Moment bounds for two spin-3/2 ions joined by a ligand at 135°

The cluster has eight orbitals and 10 electrons, with model parameters in eV:
- ions A and B: orbitals d₁, d₂ and d₃ at ε = −15; U = 8, J = 1
- ligand L: orbitals x and y at ε = −8; U = 4, J = 0.8
Each atom has Σ εᵢnᵢ + U Σ nᵢ↑nᵢ↓, plus Kanamori's (U − 5J/2)nᵢnⱼ − 2J Sᵢ·Sⱼ + J(c†ᵢ↑c†ᵢ↓cⱼ↓cⱼ↑ + h.c.) for each pair of its orbitals. The hopping −t Σσ (c†ᵢσ cⱼσ + h.c.) has t = 0.74 for A(d₁)–L(x); t = −0.74 for B(d₁)–L(x); t = 0.31 for A(d₁)–L(y) and B(d₁)–L(y).

E(S) is this finite model's lowest energy with total spin S, measured from −76 eV, the rounded minimum without hopping. Do high-degree operators on single atoms or bilinears between atoms give the better lower bound?

Bounds are rounded outwards (lower ones down, upper ones up). Gaps and percentages come from the printed numbers, and those marked ≤ are rounded up.

Writing n(s) for n electrons with spin s, the interacting atoms have these lowest energies at and near their fillings:
- A and B: 2(0) at −23; 2(1) at −25; 3(1/2) at −27; 3(3/2) at −30; 4(0) at −23; 4(1) at −25
- L: 2(0) at −12.8; 2(1) at −14.4; 3(1/2) at −16; 4(0) at −16

Without hopping, a lowest state has 3(3/2) on A, 4(0) on L and 3(3/2) on B, at −30 − 16 − 30. With it, numerical eigenvectors give E(0) ≤ −0.25247, E(1) ≤ −0.25171, E(2) ≤ −0.25021 and E(3) ≤ −0.2479. For certified lower bounds we minimize ⟨H⟩ over symmetric moments that make ⟨X†Y⟩ positive semidefinite for X and Y in one list for the whole cluster, in a state annihilated by Σnᵢ − 10, by the total Sᶻ − S and S⁺, and by operators that lead to an impossible sector. The list always has 1, c, c† and the bilinears within each atom.

One route adds the bilinears between atoms, which gives the D, Q and G conditions. The other makes each interacting atom's density matrix positive, and adds the spin-½ parts of its cubic operators c†cc and quintic ones c†c†ccc, with adjoints, in which just one orbital, a hopping one, appears an odd number of times. For example, with A's orbitals numbered in order, the commutator of c₁↑ with that atom's energy is −15c₁↑ + 8n₁↓c₁↑ + 5n₂↑c₁↑ + 6n₂↓c₁↑ − S⁻₂c₁↓ + c†₁↓c₂↓c₂↑ + 5n₃↑c₁↑ + 6n₃↓c₁↑ − S⁻₃c₁↓ + c†₁↓c₃↓c₃↑. Spin dressing adds Sᶻc↑ + S⁻c↓, with an ion's spin and another atom's hopping electron.

constraints | moments for each S | seconds | E(0) ≥ | E(1) ≥ | E(2) ≥ | gap/|E(0)|
atomic density matrices | 125, 249, 249 | 0.9 | −0.424 | −0.378 | −0.3138 | 68%
those + cubic | 245, 489, 489 | 1.9 | −0.2569 | −0.2564 | −0.2543 | 1.8%
those + cubic + quintic | 885, 1769, 1769 | 28 | −0.2560 | −0.2555 | −0.2534 | 1.4%
DQG | 159, 364, 364 | 1.3 | −0.25316 | −0.25213 | −0.25022 | 0.27%
DQG + atomic density matrices | 201, 447, 447 | 2.5 | −0.25316 | −0.25212 | −0.25022 | 0.27%
both routes | 921, 1887, 1887 | 27 | −0.25263 | −0.25203 | −0.25022 | 0.063%
both + spin dressing | 1124, 2343, 2343 | 52 | −0.25249 | −0.25177 | −0.25022 | ≤0.01%

For the singlet, which hopping takes down to −0.252 eV, the atomic route leaves 5.1 times the gap that DQG does. The trial states put the triplet 0.76 meV above the singlet, and the table proves at least 0.7 meV. These are some uncertified optimal moments for S = 0, each rounded on its own, where a hop is Σσ (c†c + h.c.).

mean of | first row | with cubic | DQG | last row | trial state, symmetrized
electrons in A(d₁) | 1.000 | 1.010 | 1.024 | 1.024 | 1.024
electrons in A(d₂) | 1.020 | 1.008 | 1.000 | 1.000 | 1.000
electrons in L(x) | 1.921 | 1.957 | 1.959 | 1.959 | 1.959
electrons in L(y) | 1.999 | 1.993 | 1.993 | 1.993 | 1.993
electrons in B(d₁) | 1.000 | 1.010 | 1.024 | 1.024 | 1.024
electrons in B(d₂) | 1.020 | 1.008 | 1.000 | 1.000 | 1.000
spin squared on A | 3.681 | 3.704 | 3.707 | 3.708 | 3.708
spin squared on B | 3.681 | 3.704 | 3.707 | 3.708 | 3.708
hop A(d₁)–L(x) | 0.550 | 0.296 | 0.290 | 0.287 | 0.287
hop A(d₁)–L(y) | 0.010 | 0.119 | 0.112 | 0.113 | 0.114
hop L(x)–B(d₁) | −0.550 | −0.296 | −0.290 | −0.287 | −0.287
hop L(y)–B(d₁) | 0.010 | 0.119 | 0.112 | 0.113 | 0.114
spin product of A and B | −3.651 | −3.686 | −3.689 | −3.690 | −3.690

Scaling every hopping changes the comparison as follows.

S | factor | E(S) ≤ | with cubic | gap | DQG | gap
0 | 0.25 | −0.016071 | −0.016093 | ≤0.14% | −0.016077 | ≤0.04%
0 | 0.5 | −0.064043 | −0.06435 | 0.48% | −0.064091 | 0.075%
0 | 2 | −0.9604 | −1.0130 | 5.5% | −0.9689 | 0.89%
0 | 4 | −3.3552 | −3.687 | 9.9% | −3.4157 | 1.8%
1 | 0.25 | −0.016068 | −0.016090 | 0.14% | −0.016072 | ≤0.03%
1 | 0.5 | −0.063992 | −0.06431 | 0.50% | −0.064021 | ≤0.05%
1 | 2 | −0.9516 | −1.0061 | 5.7% | −0.9569 | 0.56%
1 | 4 | −3.3008 | −3.653 | 11% | −3.3460 | 1.4%
2 | 0.25 | −0.016062 | −0.016081 | 0.12% | −0.016063 | ≤0.01%
2 | 0.5 | −0.063890 | −0.06417 | 0.44% | −0.063892 | ≤0.01%
2 | 2 | −0.93350 | −0.9807 | 5.1% | −0.93362 | 0.013%
2 | 4 | −3.1746 | −3.483 | 9.7% | −3.1759 | 0.041%